Casimir bounds for Fe₁₀ as a 10-site fragment of the face-centred cubic lattice

Sites 1, 4, 7, 10 are Fe²⁺ (s = 2); sites 2, 3, 5, 6, 8, 9 are Fe³⁺ (s = 5/2). H = Σ J Sᵢ·Sⱼ over 11 bonds (model values, cm⁻¹):
J = 10 on 2–4, 2–5, 4–5, 4–7, 6–7, 6–9, 7–9
J = −4 on 1–3, 8–10
J = 2 on 1–4, 7–10
Bound E₀, the lowest of its 2.9×10⁷ energies, by splitting H into solvable pieces.

Bounds are rounded outwards (lower ones down, upper ones up). Gaps, the slack and its shares come from the printed numbers.

If H is a sum of pieces, E₀ is at least the sum of their lowest eigenvalues. S(A) sums the spins on the sites A, so S(A)² = Σ s(s+1) + 2Σ Sᵢ·Sⱼ. Two such spins of sizes a and b, coupled to c (written a ⊗ b → c), have S(A)·S(B) = [c(c+1) − a(a+1) − b(b+1)]/2. Images are under the 8 symmetries generated by (6 9), (2 5) and (1 10)(2 6)(3 8)(4 7)(5 9).

Minimizing each bond, E₀ ≥ −2×4×2×(5/2) − 2×2×2×(2 + 1) − 4×10×2×(5/2 + 1) − 2×10×(5/2)×(5/2 + 1) − 10×2×(2 + 1) = −579. That would need S₄·S(1,2,5,7) = −2×6 − 2×7 = −26, below its minimum −20.

A star is a site with some of its neighbours. A linear program shares the couplings among stars:
  2 S₄·S(1,2,5,7) ≥ −2×2×(9 + 1) = −40; likewise S₇·S(4,6,9,10)
  3 S₄·S(2,5,7) ≥ −3×2×(7 + 1) = −48; likewise S₇·S(4,6,9)
  5 S₂·S(4,5) ≥ −5×(5/2)×(9/2 + 1) = −68.75; likewise S₅·S(2,4), S₆·S(7,9) and S₉·S(6,7)
  −4 S₁·S₃ ≥ −4×2×(5/2) = −20; likewise S₈·S₁₀
Pairs in several pieces get their full J: 5 + 3 + 2 = 10 on 2–4; 2×5 = 10 on 2–5; 2×3 + 2×2 = 10 on 4–7 (and pairs equivalent by symmetry). So E₀ ≥ −2×40 − 2×48 − 4×68.75 − 2×20 = −491. No weights do better: ⟨Sᵢ·Sⱼ⟩ = 5 on 1–3, 8–10; −4 on 1–4, 7–10; −5 on 2–4, 4–5, 6–7, 7–9; −8.75 on 2–5, 6–9; −6 on 4–7 obeys all such inequalities at this energy. But it makes S(2,4,5)² = 23.5 + 2×(−2×5 − 8.75) = −14, below its minimum 0.

Adding triangles:
  5 S(2,4,5)² ≥ 0; likewise S(6,7,9)²
  2 S₄·S(1,7) ≥ −2×2×(4 + 1) = −20; likewise S₇·S(4,10)
  −4 S₁·S₃ ≥ −4×2×(5/2) = −20; likewise S₈·S₁₀
  6 S₄·S₇ ≥ −6×2×(2 + 1) = −36
Pairs in several pieces get their full J: 6 + 2×2 = 10 on 4–7 (and pairs equivalent by symmetry). Subtract the squares' s(s+1) terms, 20×8.75 + 10×6 = 235. So E₀ ≥ −2×20 − 2×20 − 36 − 235 = −351.

S(A)², S(B)² and S(A)·S(B) commute, so mixed pieces are solvable too, bonded or not:
  2 S₄·S(1,2,5) + 0.5 S(1,2,5)² is least at 2 ⊗ 4 → 2: 2×(−10) + 0.5×20 = −10 [2 images]
  5 S₄·S(2,5,7) + 1.25 S(2,5,7)² is least at 2 ⊗ 4 → 2: 5×(−10) + 1.25×20 = −25 [2 images]
  −S₁·S(2,5) + 0.5 S(2,5)² is least at 2 ⊗ 2 → 4: −4 + 0.5×6 = −1 [2 images]
  1.5 S(2,4,5)² ≥ 0; likewise S(6,7,9)²
  −2.5 S₄·S(6,9) + 1.25 S(6,9)² is least at 2 ⊗ 2 → 4: −2.5×4 + 1.25×6 = −2.5 [2 images]
  −4 S₁·S₃ ≥ −4×2×(5/2) = −20; likewise S₈·S₁₀
Pairs in several pieces get their full J: 1 − 1 = 0 on 1–2; 5 + 3 + 2 = 10 on 2–4; 3 + 2×2.5 + 2×1 = 10 on 2–5; 2.5 − 2.5 = 0 on 2–7; 2×5 = 10 on 4–7 (and pairs equivalent by symmetry). Subtract the squares' s(s+1) terms, 6.5×6 + 20×8.75 = 214. So E₀ ≥ −2×10 − 2×25 − 2×1 − 2×2.5 − 2×20 − 214 = −331.

Any state's mean energy bounds E₀ from above. A collinear state with 2, 4, 6, 8, 10 down frustrates 2–4, 7–9 and gives −2×62.5 − 2×50 − 40 − 2×20 − 2×8 + 2×50 = −221. In a coupled state Sᵢ acts as gᵢS(A) (projection theorem), with g = 1 at first. Joining A to B adds the energy K times the product S(A)·S(B), where K = Σ J gᵢgⱼ over the bonds between them:
  Align S(1,3) to 9/2: g = 4/9 for s = 2 and 5/9 for s = 5/2, inner bonds −4×5 = −20.
  Align S(8,10) to 9/2: g = 4/9 for s = 2 and 5/9 for s = 5/2, inner bonds −4×5 = −20.
  S₂ with S₅, 5/2 ⊗ 5/2 → 1: product (2 − 8.75 − 8.75)/2 = −7.75, K = 10, energy −77.5; g scales by 1/2 and 1/2.
  S₆ with S₉, 5/2 ⊗ 5/2 → 2: product (6 − 8.75 − 8.75)/2 = −5.75, K = 10, energy −57.5; g scales by 1/2 and 1/2.
  S(2,5) with S₇, 1 ⊗ 2 → 3: product (12 − 2 − 6)/2 = 2, K = 0, energy 0; g scales by (2 + 2)/12 = 1/3 and 2/3.
  S₄ with S(6,9), 2 ⊗ 2 → 4: product (20 − 6 − 6)/2 = 4, K = 0, energy 0; g scales by 1/2 and 1/2.
  S(2,5,7) with S(4,6,9), 3 ⊗ 4 → 1: product (2 − 12 − 20)/2 = −15, K = 2×10×(1/6)×(1/2) + 10×(1/2)×(2/3) + 2×10×(1/4)×(2/3) = 25/3, energy −125; g scales by (12 − 15)/2 = −3/2 and 5/2.
  S(1,3) with S(2,4,5,6,7,9), 9/2 ⊗ 1 → 7/2: product (15.75 − 24.75 − 2)/2 = −5.5, K = 2×(4/9)×(5/4) = 10/9, energy −55/9; g scales by (24.75 − 5.5)/15.75 = 11/9 and −2/9.
  S(1…7,9) with S(8,10), 7/2 ⊗ 9/2 → 1: product (2 − 15.75 − 24.75)/2 = −19.25, K = 2×(2/9)×(4/9) = 16/81, energy −308/81.
So E₀ ≤ −2×20 − 77.5 − 57.5 − 125 − 55/9 − 308/81 = −25103/81, with S = 1.

method | certified E₀ | relative gap to −317.62
11 bonds | ≥ −579.00 | 82%
+ 28 stars | ≥ −491.00 | 55%
+ 2 triangles | ≥ −351.00 | 11%
12 pieces as above | ≥ −331.00 | 4.2%
SDP, ⟨O†O⟩ ≥ 0 for O linear in the spins (17 moments, <0.1 s) | ≥ −376.97 | 19%
SDP, O quadratic (290 moments, 0.1 s) | ≥ −319.10 | 0.47%
collinear | ≤ −221.00 | 30%
coupled | ≤ −309.91 | 2.4%
matrix-product state (55 multiplets kept, S = 0, 2 s) | ≤ −317.62 | 0

Uncertified ⟨Sᵢ·Sⱼ⟩, averaged over images, in the matrix-product state (coupled state in brackets): 4.98 (5.00) on 1–3, −3.58 (−2.48) on 1–4, −2.60 (−1.88) on 2–4, −5.75 (−6.75) on 2–5, −4.45 (−5.00) on 4–7. The last split's slack, −317.62 + 331 = 13.38, divides among its pieces by how far their means in that state (from unrounded correlations) exceed their minima:
piece | mean | minimum | share with images
1.5 S(2,4,5)² | 2.4 | 0 | 36%
2 S₄·S(1,2,5) + 0.5 S(1,2,5)² | −8.0 | −10 | 30%
5 S₄·S(2,5,7) + 1.25 S(2,5,7)² | −23.73 | −25 | 19%
−2.5 S₄·S(6,9) + 1.25 S(6,9)² | −2.03 | −2.5 | 7%
−S₁·S(2,5) + 0.5 S(2,5)² | −0.54 | −1 | 7%
−4 S₁·S₃ | −19.904 | −20 | 1%